Thermal magnetization of the spin-½ XY ferromagnet in a field on the triangular lattice at T = 12

The infinite triangular lattice has a site at each integer (x,y). Bonds join sites that differ by (1,0), (0,1) or (1,−1). Each site has Pauli matrices X, Y, Z, and H is the sum of −XᵢXⱼ − YᵢYⱼ over bonds and −3 Zᵢ over sites. Bound ⟨Z₁⟩, where spin 1 is on the site at (0,0), in any equilibrium state at temperature T = 12 that has all of H's symmetries.

Bounds are rounded outwards (lower ones down, upper ones up), unless marked "about". Gaps come from the printed numbers.

In equilibrium no local operator a can lower the free energy, which gives the energy–entropy balance ⟨a†[H,a]⟩/T ≥ ⟨a†a⟩ ln(⟨a†a⟩/⟨aa†⟩). The right side is convex, and so at least its tangent (1 + t)⟨a†a⟩ − c⟨aa†⟩ whenever c ≥ eᵗ.

Number the nearby sites 2 = (1,0), 3 = (−1,0), 4 = (0,1), 5 = (0,−1), 6 = (1,−1), 7 = (−1,1), 8 = (2,0), 9 = (1,1), 10 = (2,−1). Then [H, X₁] = 2iZ₁Y₂ + 2iZ₁Y₃ + 2iZ₁Y₄ + 2iZ₁Y₅ + 2iZ₁Y₆ + 2iZ₁Y₇ − 6iY₁ and [H, Z₁] = 2iY₁X₂ + 2iY₁X₃ − 2iX₁Y₂ − 2iX₁Y₃ + 2iY₁X₄ + 2iY₁X₅ − 2iX₁Y₄ − 2iX₁Y₅ + 2iY₁X₆ + 2iY₁X₇ − 2iX₁Y₆ − 2iX₁Y₇, and so on. Symmetry, with complex conjugation, reduces the averages needed below to m₁ = ⟨Z₁⟩, m₂ = ⟨X₁X₂⟩, m₃ = ⟨Z₁Z₂⟩, m₄ = ⟨X₂X₃⟩, m₅ = ⟨X₂X₅⟩, m₆ = ⟨X₁X₂Z₄⟩, m₇ = ⟨X₁X₂Z₃⟩, m₈ = ⟨X₁X₂Z₅⟩, m₉ = ⟨Z₁X₂X₃⟩ and m₁₀ = ⟨Z₁X₂X₅⟩. Each inequality is scaled to whole numbers.

For a lower bound:
a = X₁X₂ + Y₁Y₂ + Z₁Z₂ has ⟨a†a⟩ = 3 − 4m₂ − 2m₃, ⟨aa†⟩ = 3 − 4m₂ − 2m₃ and ⟨a†[H,a]⟩ = 48m₂ − 16m₄ − 32m₅, and with t = 0, c = 1 gives 3m₂ − m₄ − 2m₅ ≥ 0.
a = X₂ + iY₂ + Z₁X₂ + iZ₁Y₂ has ⟨a†a⟩ = 4 − 4m₃, ⟨aa†⟩ = 4 + 8m₁ + 4m₃ and ⟨a†[H,a]⟩ = −24 + 96m₂ + 24m₃, and with t = 0, c = 1 gives −1 + 4m₁ + 4m₂ + 5m₃ ≥ 0.
a = X₂ + iY₂ has ⟨a†a⟩ = 2 − 2m₁, ⟨aa†⟩ = 2 + 2m₁ and ⟨a†[H,a]⟩ = −12 + 12m₁ + 24m₂, and with t = −1/8, c = 23/26 gives −51 + 235m₁ + 104m₂ ≥ 0.
a = Z₂ + iX₁Y₂ − iY₁X₂ − Z₁ has ⟨a†a⟩ = 4 + 8m₂ − 4m₃, ⟨aa†⟩ = 4 − 8m₂ − 4m₃ and ⟨a†[H,a]⟩ = 16 + 144m₂ − 16m₃ + 16m₄ + 32m₅, and with t = 1, c = 11/4 gives 13 − 78m₂ − 13m₃ + 4m₄ + 8m₅ ≥ 0.
Added with weights 43, 28, 6, 11, these make −191 + 1522m₁ + 7m₂ − 3m₃ + m₄ + 2m₅ ≥ 0. As no m exceeds 1 in size, m₁ ≥ 89/761, about 0.117.

For an upper bound:
a = Z₂ + Z₁ − Z₁Z₂ has ⟨a†a⟩ = 3 − 4m₁ + 2m₃, ⟨aa†⟩ = 3 − 4m₁ + 2m₃ and ⟨a†[H,a]⟩ = 80m₂ − 32m₆ − 16m₇ − 32m₈, and with t = 0, c = 1 gives 5m₂ − 2m₆ − m₇ − 2m₈ ≥ 0.
a = X₁X₂ + Y₁Y₂ + Z₁Z₂ has ⟨a†a⟩ = 3 − 4m₂ − 2m₃, ⟨aa†⟩ = 3 − 4m₂ − 2m₃ and ⟨a†[H,a]⟩ = 48m₂ − 16m₄ − 32m₅, and with t = 0, c = 1 gives 3m₂ − m₄ − 2m₅ ≥ 0.
a = X₂ − iY₂ + X₁ − iY₁ has ⟨a†a⟩ = 4 + 4m₁ + 4m₂, ⟨aa†⟩ = 4 − 4m₁ + 4m₂ and ⟨a†[H,a]⟩ = 24 + 16m₁ + 72m₂ − 8m₃ − 16m₆ − 8m₉ − 16m₁₀, and with t = 1/2, c = 5/3 gives 4 − 17m₁ + 10m₂ − m₃ − 2m₆ − m₉ − 2m₁₀ ≥ 0.
a = X₂ − iY₂ − X₁ + iY₁ has ⟨a†a⟩ = 4 + 4m₁ − 4m₂, ⟨aa†⟩ = 4 − 4m₁ − 4m₂ and ⟨a†[H,a]⟩ = 24 + 32m₁ + 24m₂ + 8m₃ + 16m₆ + 8m₉ + 16m₁₀, and with t = 1, c = 11/4 gives 15 − 49m₁ − 3m₂ + 2m₃ + 4m₆ + 2m₉ + 4m₁₀ ≥ 0.
a = X₂ − iY₂ − X₁Z₂ + iY₁Z₂ has ⟨a†a⟩ = 4 + 4m₁ + 4m₂, ⟨aa†⟩ = 4 − 4m₁ − 4m₂ and ⟨a†[H,a]⟩ = 32 + 32m₁ + 128m₂ + 8m₄ + 16m₅ + 16m₆ + 8m₇ + 16m₈, and with t = 1, c = 11/4 gives 17 − 49m₁ − 25m₂ + 2m₄ + 4m₅ + 4m₆ + 2m₇ + 4m₈ ≥ 0.
Added with weights 4, 4, 2, 1, 2, these make 57 − 181m₁ − m₂ ≥ 0. As no m exceeds 1 in size, m₁ ≤ 58/181, about 0.320.

Imposing this for every a on k connected sites, at 12 equally spaced t up to ±0.6875, with stationarity and positive density matrices on k + 1 sites, is a semidefinite program. Gaps are relative to the last interval's midpoint, 0.231.
k | shapes of k sites | unknown averages | m₁ ≥ | m₁ ≤ | gap | time
1 | 1 | 3 | −0.133 | 0.432 | 245% | 0.08 s
2 | 1 | 15 | 0.161 | 0.286 | 54% | 0.1 s
3 | 3 | 98 | 0.183 | 0.278 | 41% | 4 s

At k = 3, the range is [−1.000, 1.000] without the balance inequalities, [0.183, 0.524] with only the negative t, [0.163, 0.278] with only the positive t, and [0.182, 0.282] with four t up to ±0.5625. Leaving out stationarity changes neither end by as much as 0.001. At other temperatures, with the t spaced to suit, it is [0.059, 0.065] at T = 48, [0.112, 0.133] at T = 24, [0.181, 0.532] at T = 6 and [0.122, 0.746] at T = 3.